A moment hierarchy for Cr₁₆ as a square gyrobicupola

All 16 sites are Cr³⁺ (s = 3/2). H = Σ J Sᵢ·Sⱼ over 32 bonds (model values, cm⁻¹):
J = 16 on 1–2, 1–8, 2–3, 3–4, 4–5, 5–6, 6–7, 7–8, 9–10, 9–12, 10–11, 11–12, 13–14, 13–16, 14–15, 15–16
J = 6 on 1–9, 1–16, 2–9, 2–13, 3–10, 3–13, 4–10, 4–14, 5–11, 5–14, 6–11, 6–15, 7–12, 7–15, 8–12, 8–16
It has 4.3×10⁹ states and 16 site symmetries. Enclose its ground-state energy E₀.

Bounds are rounded outwards (lower ones down, upper ones up). Gaps and percentages come from the printed bounds.

Luttinger–Tisza. As a matrix, J + diag(μ) ⪰ 0 for μ = 32 on {1…8} and 34.3 on {9…16}. Then H + ½Σ μSᵢ² is a sum of squares, and E₀ ≥ −½Σ μ s(s+1) = −½(8×32×3.75 + 8×34.3×3.75) ≥ −994.50. With s² instead, unentangled states have ⟨H⟩ ≥ −596.70.

Or split H into solvable pieces and their symmetry images, and add up the minima. S(A) sums the spins on the sites A:
  16 S(9,11)·S(10,12) ≥ −16×3×(3 + 1) = −192; likewise S(13,15)·S(14,16)
  5 S₁·S(2,8) ≥ −5×(3/2)×(3 + 1) = −30 [8 images]
  3 S(1,2,9)² ≥ 3×(1/2)×(3/2) = 2.25 [8 images]
Pairs in several pieces get their full J: 6 + 2×5 = 16 on 1–2 (and pairs equivalent by symmetry). Subtract the squares' s(s+1) terms, 72×3.75 = 270. So E₀ ≥ −2×192 − 8×30 + 8×2.25 − 270 = −876. Luttinger–Tisza's optimum would make 16 S(9,11)·S(10,12) ≈ −240, below its minimum.

From above, couple spins of sizes a and b to c (a ⊗ b → c), step by step. In a coupled state Sᵢ acts as gᵢS(A) (projection theorem), with g = 1 at first. Joining A to B adds the energy K times the product S(A)·S(B), where K = Σ J gᵢgⱼ over the bonds between them:
  Align S(1,3) to 3: g = 1/2.
  Align S(6,8) to 3: g = 1/2.
  Align S(9,11) to 3: g = 1/2.
  Align S(10,12) to 3: g = 1/2.
  Align S(13,15) to 3: g = 1/2.
  Align S(14,16) to 3: g = 1/2.
  S(13,15) with S(14,16), 3 ⊗ 3 → 0: product (0 − 12 − 12)/2 = −12, K = 4×16×(1/2)×(1/2) = 16, energy −192.
  S(1,3) with S₂, 3 ⊗ 3/2 → 3/2: product (3.75 − 12 − 3.75)/2 = −6, K = 2×16×(1/2) = 16, energy −96; g scales by (12 − 6)/3.75 = 8/5 and −3/5.
  S(6,8) with S₇, 3 ⊗ 3/2 → 3/2: product (3.75 − 12 − 3.75)/2 = −6, K = 2×16×(1/2) = 16, energy −96; g scales by (12 − 6)/3.75 = 8/5 and −3/5.
  S₄ with S(6,7,8), 3/2 ⊗ 3/2 → 3: product (12 − 3.75 − 3.75)/2 = 2.25, K = 0, energy 0; g scales by 1/2 and 1/2.
  S(9,11) with S(10,12), 3 ⊗ 3 → 0: product (0 − 12 − 12)/2 = −12, K = 4×16×(1/2)×(1/2) = 16, energy −192.
  S(1,2,3) with S₅, 3/2 ⊗ 3/2 → 3: product (12 − 3.75 − 3.75)/2 = 2.25, K = 0, energy 0; g scales by 1/2 and 1/2.
  S(1,2,3,5) with S(4,6,7,8), 3 ⊗ 3 → 0: product (0 − 12 − 12)/2 = −12, K = 16×(2/5)×(2/5) + 2×16×(2/5)×(1/2) + 16×(1/2)×(1/2) = 12.96, energy −155.52.
So E₀ ≤ −2×192 − 2×96 − 155.52 = −731.52, with S = 0.

Matrix-product states of spin 0 keeping 10, 30, 100 and 300 multiplets (20 s) certify E₀ ≤ −747.28, −761.52, −764.48 and −764.57. From below, minimize ⟨H⟩ over moments that obey ⟨O†O⟩ ≥ 0 for O in a growing span of operators, and two commutator conditions that any ground state meets. Quadratics are Sᵢ·Sⱼ, Sᵢ×Sⱼ and the symmetric traceless tensors SᵢᵃSⱼᵇ (also with i = j). Gaps are relative to the best trial energy, −764.57:
  the identity and the 16 spins, which is Luttinger–Tisza with the best μ (12 moments, <0.1 s): E₀ ≥ −993.76, gap 30%
  + quadratics on the 32 bonds (155 moments, 0.1 s): E₀ ≥ −779.37, gap 1.9%
  + quadratics on 84 pairs within distance 2 (480 moments, 0.7 s): E₀ ≥ −776.95, gap 1.6%
  + quadratics on all 120 pairs (518 moments, 2 s): E₀ ≥ −774.12, gap 1.2%
  + ⟨[H, Sᵢ·Sⱼ×Sₖ]⟩ = 0 (518 moments, 1 s): E₀ ≥ −773.35, gap 1.1%
  + ⟨[O†, [H, O]]⟩ ≥ 0 (518 moments, 5 s): E₀ ≥ −771.56, gap 0.91%
  + Sᵢ(Sⱼ·Sₖ) and Sᵢ·Sⱼ×Sₖ on connected sites (3333 moments, 26 s): E₀ ≥ −766.63, gap 0.27%
So −47.915 ≤ E₀/16 ≤ −47.785. Entanglement gains at least −596.7 + 764.57 = 167.87 cm⁻¹, and the enclosure's width, 2.06, is 1.2% of that.

The quadratics gain 219.64 in reaching −774.12. That bound falls to −787.77 (6% of the gain lost) without Sᵢ·Sⱼ, falls to −906.28 (60% of the gain lost) without Sᵢ×Sⱼ and falls to −774.66 (under 1% of the gain lost) without the tensors.

Uncertified mean ⟨Sᵢ·Sⱼ⟩ in the last relaxation (trial state in brackets), for 88 of the 120 pairs:
  distance 1: −2.77 (−2.78) on 8 pairs like 1–2, −0.33 (−0.30) on 16 pairs like 1–9, −2.97 (−2.97) on 8 pairs like 9–10
  distance 2: 1.82 (1.84) on 8 pairs like 1–3, 0.26 (0.22) on 16 pairs like 1–10, 0.31 (0.28) on 16 pairs like 1–12, 2.24 (2.24) on 4 pairs like 9–11
  distance 3: −1.73 (−1.74) on 8 pairs like 1–4
  distance 4: 1.67 (1.67) on 4 pairs like 1–5
The pieces' gap of 15% arises as the trial state's unrounded correlations give 16 S(9,11)·S(10,12) ≈ −190.1 against −192, 5 S₁·S(2,8) ≈ −27.8 against −30 and 3 S(1,2,9)² ≈ 13 against 2.25.

With ⟨H⟩ at most the trial energy, quadratics and commutators certify that in any ground state ⟨Sᵢ·Sⱼ⟩, averaged over the 16 pairs like 1–9, is in [−0.56, −0.19], out of [−3.75, 2.25]. Likewise S(S+1) ≤ 3.1, so the total spin is at most 1.